Ising model on the NbO net, with J₁, J₂, J₄ and J₄′

The infinite NbO net consists of the integer points (x, y, z) with one or two odd coordinates, with metric R² = x² + y² + z². Each site has a spin σ = ±1, and H = Σ J σᵢσⱼ, counting each pair once, with couplings labelled by symmetry class.

class | R² | example | pairs per site
1 | 1 | (1,0,0) to (1,1,0) | 2
2 | 2 | (1,0,0) to (0,1,0) | 4
4 | 4 | (0,1,0) to (2,1,0), a site at its midpoint | 2
4′ | 4 | (−1,0,0) to (1,0,0), no site at its midpoint | 1

Bound the ground-state energy per site, E₀, for (J₁, J₂, J₄, J₄′) = (10, 8, 6, −1), (−3, 2, 1, 1), (3, 1, 1, 1), (−5, 3, 1, 1) and (8, 6, 1, 1).

With spatial averages C = ⟨σᵢσⱼ⟩, the energy per site is E = 2J₁C₁ + 4J₂C₂ + 2J₄C₄ + J₄′C₄′. An inequality that holds in every state of a small cluster can be averaged over all the cluster's symmetry images. That makes it a linear constraint on these moments in any configuration, periodic or not. Below, a, b, c, … are the values on a cluster's sites, in order, and brackets give the classes of their pairs. Each step adds a constraint that the last optimum violates, and minimizes E again. The steps were picked from a wider search, with the final certificate known.

For (10, 8, 6, −1), E = 20C₁ + 32C₂ + 12C₄ − C₄′. Term by term, E ≥ −65 at the moments (C₁, C₂, C₄, C₄′) = (−1, −1, −1, 1).
On the right triangle a (1,0,0), b (0,1,0), c (2,1,0) [ab, ac in class 2; bc in 4], ⟨(a+b+c)²⟩ = 3 + 4C₂ + 2C₄ ≥ 1, as the sum is odd, so L₁ = 1 + 2C₂ + C₄ ≥ 0. It was −2 at the last optimum; now linear programming gives E ≥ −41 at (−1, −1, 1, 1).
On the equilateral triangle a (1,0,0), b (0,1,0), c (0,0,1) [all pairs in class 2], (a+b+c)² ≥ 1 gives L₂ = 1 + 3C₂ ≥ 0. It was −2; now E ≥ −107/3 at (−1, −1/3, −1/3, 1).
On (0,1,0), (1,1,0), (2,1,0) [ab, bc in 1; ac in 4], (a+b+c)² ≥ 1 gives L₃ = 1 + 2C₁ + C₄ ≥ 0. It was −4/3; now E ≥ −67/3 at (−1/3, −1/3, −1/3, 1).
On the centred square a (1,0,0), b (0,1,0), c (1,1,0), d (2,1,0), e (1,2,0) [ac, bc, cd, ce in 1; ab, ad, be, de in 2; ae, bd in 4], ⟨(a+b+c+d+e)²⟩ = 5 + 8C₁ + 8C₂ + 4C₄ ≥ 1, so L₄ = 1 + 2C₁ + 2C₂ + C₄ ≥ 0. It was −2/3; now E ≥ −47/3 at (0, −1/3, −1/3, 1).
The certificate is E + 47/3 = 2L₁ + (8/3)L₂ + 10L₄ + (1 − C₄′), in which no term is negative. From above, a search of periodic cells suggests σ = −1 only at (0,1,0), (1,1,0), (0,3,0), (0,0,1), (1,0,1), (1,2,1), (1,0,2), (1,1,2), (1,2,2), (0,0,3), (0,1,3), (0,3,3), with periods (2,2,0), (2,−2,0), (0,0,4) (24-site cell). Per cell 24 of 48, 64 of 96, 32 of 48 and 0 of 24 pairs are antiparallel, which matches the optimum, so E₀ = −47/3.
Relative to the ordering energy (a uniformly random configuration’s energy minus this one’s), 47/3, the gap went 315%, 162%, 128%, 43%, 0, and dropping one constraint reopens it to 8.5% (L₁), 34% (L₂) or 43% (L₄). For general couplings the multipliers are 2J₄ − J₁ on L₁, (4J₂ − 4J₄)/3 on L₂, J₁ on L₄ and −J₄′ on (1 − C₄′). Varying J₂ alone, the proof holds for J₂ ≥ 6. Below 6 the structure is beaten by σ = −1 only at (1,0,0), (0,1,0), (1,1,0), (0,0,1), (1,0,1), (0,1,1), with periods (1,1,1), (−1,3,−1), (−1,−1,3) (12-site cell), with moments (0, 0, −1, 1).

For (−3, 2, 1, 1), E = −6C₁ + 8C₂ + 2C₄ + C₄′. With L₁ to L₄, E ≥ −31/3 at (1, −1/3, −1/3, −1).
On (1,0,0), (0,1,0), (1,1,0) [ac, bc in 1; ab in 2], (a+b−c)² ≥ 1 gives L₅ = 1 − 2C₁ + C₂ ≥ 0. It was −4/3; now E ≥ −19/3 at (1/3, −1/3, −1/3, −1).
On (−1,0,0), (1,0,0), (0,1,0) [ac, bc in 2; ab in 4′], (a+b+c)² ≥ 1 gives L₆ = 1 + 2C₂ + C₄′ ≥ 0. It was −2/3; now E ≥ −6 at (1/2, 0, −1, −1).
On the sites of L₃, (a−b+c)² ≥ 1 gives L₇ = 1 − 2C₁ + C₄ ≥ 0. It was −1; now E ≥ −17/3 at (1/3, −1/3, −1/3, −1/3).
On the sites of L₄, ⟨(a+b−c+d+e)²⟩ = 5 − 8C₁ + 8C₂ + 4C₄ ≥ 1, so L₈ = 1 − 2C₁ + 2C₂ + C₄ ≥ 0. It was −2/3; now E ≥ −13/3 at (1/3, −1/3, 1/3, −1/3).
On a (0,−1,0), b (−1,0,0), c (1,0,0), d (0,1,0), e (0,0,1) [ab, ac, ae, bd, be, cd, ce, de in 2; ad, bc in 4′], ⟨(a+b+c+d+e)²⟩ = 5 + 16C₂ + 4C₄′ ≥ 1, so L₉ = 1 + 4C₂ + C₄′ ≥ 0. It was −2/3; now E ≥ −4 at (1/2, 0, 0, −1).
The certificate is E + 4 = L₅ + 2L₈ + (3/4)L₉ + (1/4)(1 + C₄′). Take σ = −1 only at (1,0,0), (0,1,0), (1,1,0), (1,2,0), (1,3,0), (0,0,1), (1,0,1), (2,0,1), (3,0,1), (0,1,1), (0,1,2), (0,1,3), with periods (2,2,2), (2,−2,2), (−2,2,2) (24-site cell). Per cell 12 of 48, 48 of 96, 24 of 48 and 24 of 24 pairs are antiparallel, which matches the optimum, so E₀ = −4.
Relative to the ordering energy, 4, the gap went 158%, 58%, 50%, 42%, 8.3%, 0, and dropping one constraint reopens it to 25% (L₅), 25% (L₈) or 8.3% (L₉). As C₁ = 1/2 − (1/2)L₅ + (1/8)L₉ − (1/8)(1 + C₄′), any configuration within ε of E₀ has 1/2 − (1/2)ε ≤ C₁ ≤ 1/2 + (1/6)ε.

For (3, 1, 1, 1), E = 6C₁ + 4C₂ + 2C₄ + C₄′. With L₁ to L₉, E ≥ −5 at (−1, 0, 1, −1).
On the sites of L₅, (a+b+c)² ≥ 1 gives L₁₀ = 1 + 2C₁ + C₂ ≥ 0. It was −1; now E ≥ −4 at (−1/2, 0, 0, −1).
The certificate is E + 4 = (1/2)L₃ + (3/2)L₄ + L₁₀ + (1 + C₄′). Take σ = −1 only at (1,0,0), (0,1,0), (3,1,0), (1,2,0), (0,0,1), (2,0,1), (2,1,1), (1,2,1), (0,3,1), (0,1,2), (1,1,2), (1,0,3), with periods (2,2,2), (2,−2,2), (−2,2,2) (24-site cell). Per cell 36 of 48, 48 of 96, 24 of 48 and 24 of 24 pairs are antiparallel, which matches the optimum, so E₀ = −4.
Relative to the ordering energy, 4, the gap went 25%, 0, and dropping one constraint reopens it to 25% (L₃) or 25% (L₁₀). Dropping just L₄ costs nothing. The simpler choice of σ = −1 only where x + 2y + z ≡ 0, 3 mod 4 (6-site cell) has moments (−1/3, 0, −1/3, −1/3), so the certificate's nonzero terms are L₁₀ = 1/3 and 1 + C₄′ = 2/3, and it lies 1/3 + 2/3 = 1 above the lower bound.

For (−5, 3, 1, 1), E = −10C₁ + 12C₂ + 2C₄ + C₄′. With L₁ to L₁₀, E ≥ −19/3 at (1/3, −1/3, 1/3, 1/3).
The certificate is E + 19/3 = (1/3)L₂ + 3L₅ + 2L₈ + L₉. Take σ = −1 only at (1,0,0), (0,0,1), (1,0,1), (0,1,1), (0,0,3), (1,0,3), with periods (2,2,0), (2,0,2), (0,2,2) (12-site cell). Per cell 8 of 24, 32 of 48, 8 of 24 and 4 of 12 pairs are antiparallel, which matches the optimum, so E₀ = −19/3.
Relative to the ordering energy, 19/3, dropping one constraint reopens the gap to 2.6% (L₂), 42% (L₅), 21% (L₈) or 11% (L₉). For general couplings the multipliers are (J₁ + 4J₂ − 2J₄ − 4J₄′)/3 on L₂, −J₁ − 2J₄ on L₅, 2J₄ on L₈ and J₄′ on L₉. Varying J₄′ alone, the proof holds for 0 ≤ J₄′ ≤ 5/4. Below 0 the structure is beaten by σ = −1 only at (0,1,0), (0,0,1), (0,1,1), (0,0,3), (1,0,3), (0,1,3), with periods (0,2,0), (2,0,2), (2,0,−2) (12-site cell), with moments (1/3, −1/3, 1/3, 1). Above 5/4 it is beaten by σ = −1 only at (1,0,0), (0,1,0), (1,1,0), (1,2,0), (1,3,0), (0,0,1), (1,0,1), (2,0,1), (3,0,1), (0,1,1), (0,1,2), (0,1,3), with periods (2,2,2), (2,−2,2), (−2,2,2) (24-site cell), with moments (1/2, 0, 0, −1).

For (8, 6, 1, 1), E = 16C₁ + 24C₂ + 2C₄ + C₄′. With L₁ to L₁₀, E ≥ −37/3 at (−1/3, −1/3, 1/3, 1/3).
The certificate is E + 37/3 = (10/3)L₂ + 2L₄ + L₉ + 6L₁₀. Take σ = −1 only at (1,0,0), (1,1,0), (0,0,1), (0,1,1), (1,1,2), (0,0,3), with periods (2,2,0), (2,0,2), (0,2,2) (12-site cell). Per cell 16 of 24, 32 of 48, 8 of 24 and 4 of 12 pairs are antiparallel, which matches the optimum, so E₀ = −37/3.
Relative to the ordering energy, 37/3, dropping one constraint reopens the gap to 14% (L₂), 11% (L₄), 5.4% (L₉) or 32% (L₁₀). As C₄ = 1/3 − (1/3)L₂ + L₄ − L₁₀, any configuration within ε of E₀ has 1/3 − (1/6)ε ≤ C₄ ≤ 1/3 + (1/2)ε.

The searches whose results were kept took 0.03 s, with candidate clusters and inequalities already listed.